Bottom of the lowest band, from local energies, in a tetragonal lattice with space group P4₂/nbc

A particle in the infinite continuum has H = −∇² + V, where

V = −1.5 C₁ − C₂
C₁ = cos 2x cos z − cos 2y cos z
C₂ = sin 2x cos y sin z + cos x sin 2y sin z

The coordinates are the phases bᵢ·r of the cell's reciprocal basis, so ∇² = ∂x² + ∂y² + 1.5∂z², with energies in units of ħ²b₁²/2m. Reciprocal vectors G = (h, j, l) have integer entries, and |G|² = h² + j² + 1.5l². Bound the least energy E₀, which is measured from V's mean.

Bounds and percentage ranges are rounded outwards (lower limits down, upper ones up). Percentages come from the printed numbers.

Term by term V ≥ −(1.5×2 + 1×2) = −5, and subdividing the cell proves V ≥ v = −3.01. To improve on E₀ ≥ −3.01, write H = (∇ + ∇S)†·(∇ + ∇S) + ε, with S real and periodic. Here ε = V + ∇²S − |∇S|² is the local energy of exp(−S). The first term is nonnegative and annihilates exp(−S), so min ε ≤ E₀ ≤ max ε (Barta).

Build S from C₁ and C₂. Each symmetrized wave C below has −∇²C = tC, so its coefficient in ∇Cᵢ·∇Cⱼ is that in CᵢCⱼ times (tᵢ + tⱼ − t)/2.

wave | t | size at most
C₁ | 5.5 | 2
C₂ | 6.5 | 2
C₃ = sin x sin y | 2 | 1
C₄ = cos 2x + cos 2y | 4 | 2
C₅ = cos 2z | 6 | 1
C₆ = cos 2x cos 2y | 8 | 1
C₇ = sin x sin y cos 2z | 8 | 1
C₈ = sin 3x sin y + sin x sin 3y | 10 | 2
C₉ = cos 2x cos 2z + cos 2y cos 2z | 10 | 2
C₁₀ = sin 2x cos y sin 2z − cos x sin 2y sin 2z | 11 | 2
C₁₁ = cos 2x cos 2y cos 2z | 14 | 1
C₁₂ = cos 4x + cos 4y | 16 | 2
C₁₃ = sin 3x sin y cos 2z + sin x sin 3y cos 2z | 16 | 2
C₁₄ = sin 3x sin 3y | 18 | 1
C₁₅ = cos 3x sin 2y sin 2z − sin 2x cos 3y sin 2z | 19 | 2
C₁₆ = cos 4x cos 2y + cos 2x cos 4y | 20 | 2
C₁₇ = cos 4x cos 2z + cos 4y cos 2z | 22 | 2
C₁₈ = sin 4x cos y sin 2z − cos x sin 4y sin 2z | 23 | 2
C₁₉ = sin 3x sin 3y cos 2z | 24 | 1
C₂₀ = cos 4x cos 2y cos 2z + cos 2x cos 4y cos 2z | 26 | 2

C₁² = 1/2 + (1/2) C₅ − C₆ − C₁₁ + (1/4) C₁₂ + (1/4) C₁₇, so |∇C₁|² = 11/4 + (5/4) C₅ − (3/2) C₆ + (3/2) C₁₁ − (5/8) C₁₂ − (11/8) C₁₇
C₁C₂ = −(1/4) C₁₀ + (1/4) C₁₅ + (1/4) C₁₈, so ∇C₁·∇C₂ = −(1/8) C₁₀ − (7/8) C₁₅ − (11/8) C₁₈
C₂² = 1/4 + (1/4) C₃ + (1/8) C₄ − (1/4) C₅ − (1/4) C₇ + (1/4) C₈ − (1/8) C₉ − (1/8) C₁₂ − (1/4) C₁₃ + (1/4) C₁₄ − (1/8) C₁₆ + (1/8) C₁₇ − (1/4) C₁₉ + (1/8) C₂₀, so |∇C₂|² = 13/8 + (11/8) C₃ + (9/16) C₄ − (7/8) C₅ − (5/8) C₇ + (3/8) C₈ − (3/16) C₉ + (3/16) C₁₂ + (3/8) C₁₃ − (5/8) C₁₄ + (7/16) C₁₆ − (9/16) C₁₇ + (11/8) C₁₉ − (13/16) C₂₀

For S = s₁C₁ + s₂C₂, ε has mean −2.75 s₁² − 1.625 s₂², and its terms include C₁ times −1.5 − 5.5 s₁ and C₂ times −1 − 6.5 s₂.

The coefficients −3/11 and −2/13 would make ∇²S cancel V. Tuned for a term-by-term estimate, S = −0.27 C₁ − 0.15 C₂ gives
ε = −0.2370375 − 0.015 C₁ − 0.025 C₂ − 0.0309375 C₃ − 0.01265625 C₄ − 0.0714375 C₅ + 0.10935 C₆ + 0.0140625 C₇ − 0.0084375 C₈ + 0.00421875 C₉ + 0.010125 C₁₀ − 0.10935 C₁₁ + 0.04134375 C₁₂ − 0.0084375 C₁₃ + 0.0140625 C₁₄ + 0.070875 C₁₅ − 0.00984375 C₁₆ + 0.11289375 C₁₇ + 0.111375 C₁₈ − 0.0309375 C₁₉ + 0.01828125 C₂₀.
The waves add up to at most 1.2772 in size, so E₀ ≥ −1.515.

Tuned for the true minimum, S = −0.24 C₁ − 0.12 C₂ gives
ε = −0.1818 − 0.18 C₁ − 0.22 C₂ − 0.0198 C₃ − 0.0081 C₄ − 0.0594 C₅ + 0.0864 C₆ + 0.009 C₇ − 0.0054 C₈ + 0.0027 C₉ + 0.0072 C₁₀ − 0.0864 C₁₁ + 0.0333 C₁₂ − 0.0054 C₁₃ + 0.009 C₁₄ + 0.0504 C₁₅ − 0.0063 C₁₆ + 0.0873 C₁₇ + 0.0792 C₁₈ − 0.0198 C₁₉ + 0.0117 C₂₀.
Subdivision proves −0.575 ≤ ε ≤ 0.37 everywhere.

Since min ε is concave in S, it can be maximized numerically, and then proved by subdivision. The listed waves join S in order of their terms' sizes in the last ε above. The shortfall is measured from the upper end of −0.24332 ≤ E₀ ≤ −0.24331, which Ritz's method and a Schur complement give in 545 fully symmetric functions (the ground state is positive, so it has that symmetry).

waves in S | rounded coefficients of C₁, C₂ | E₀ ≥ | relative shortfall | time
C₁ and C₂ | −0.24, −0.12 | −0.574 | 136% | 0.4 s
+ C₁₇, C₁₈ | −0.26, −0.14 | −0.405 | 66% | 1.8 s
+ C₆, C₁₁, C₁₅ | −0.27, −0.15 | −0.363 | 49% | 0.6 s
+ C₃, C₅, C₁₂, C₁₉, C₂₀ | −0.27, −0.15 | −0.293 | 20% | 0.7 s
+ C₄, C₇, C₈, C₉, C₁₀, C₁₃, C₁₄, C₁₆ | −0.27, −0.15 | −0.284 | 17% | 0.8 s
+ 20 more from the previous row's ε | −0.27, −0.15 | −0.2498 | 2.7% | 2.3 s

Add one wave to C₁ and C₂ and optimize again, for six of the 18 others. C₁₂ with a rounded coefficient of 0.0015 gives E₀ ≥ −0.532 (removing 13% of the shortfall) and C₁₇ with 0.0043 gives −0.481 (28%). C₆, C₁₁, C₁₅ and C₁₈ each remove little or nothing.

Second-order perturbation theory gives −1.5²×(1/2)/5.5 − 1²×(1/4)/6.5 ≈ −0.24301, which is provably too high, by 0.12% to 0.13% of |E₀|.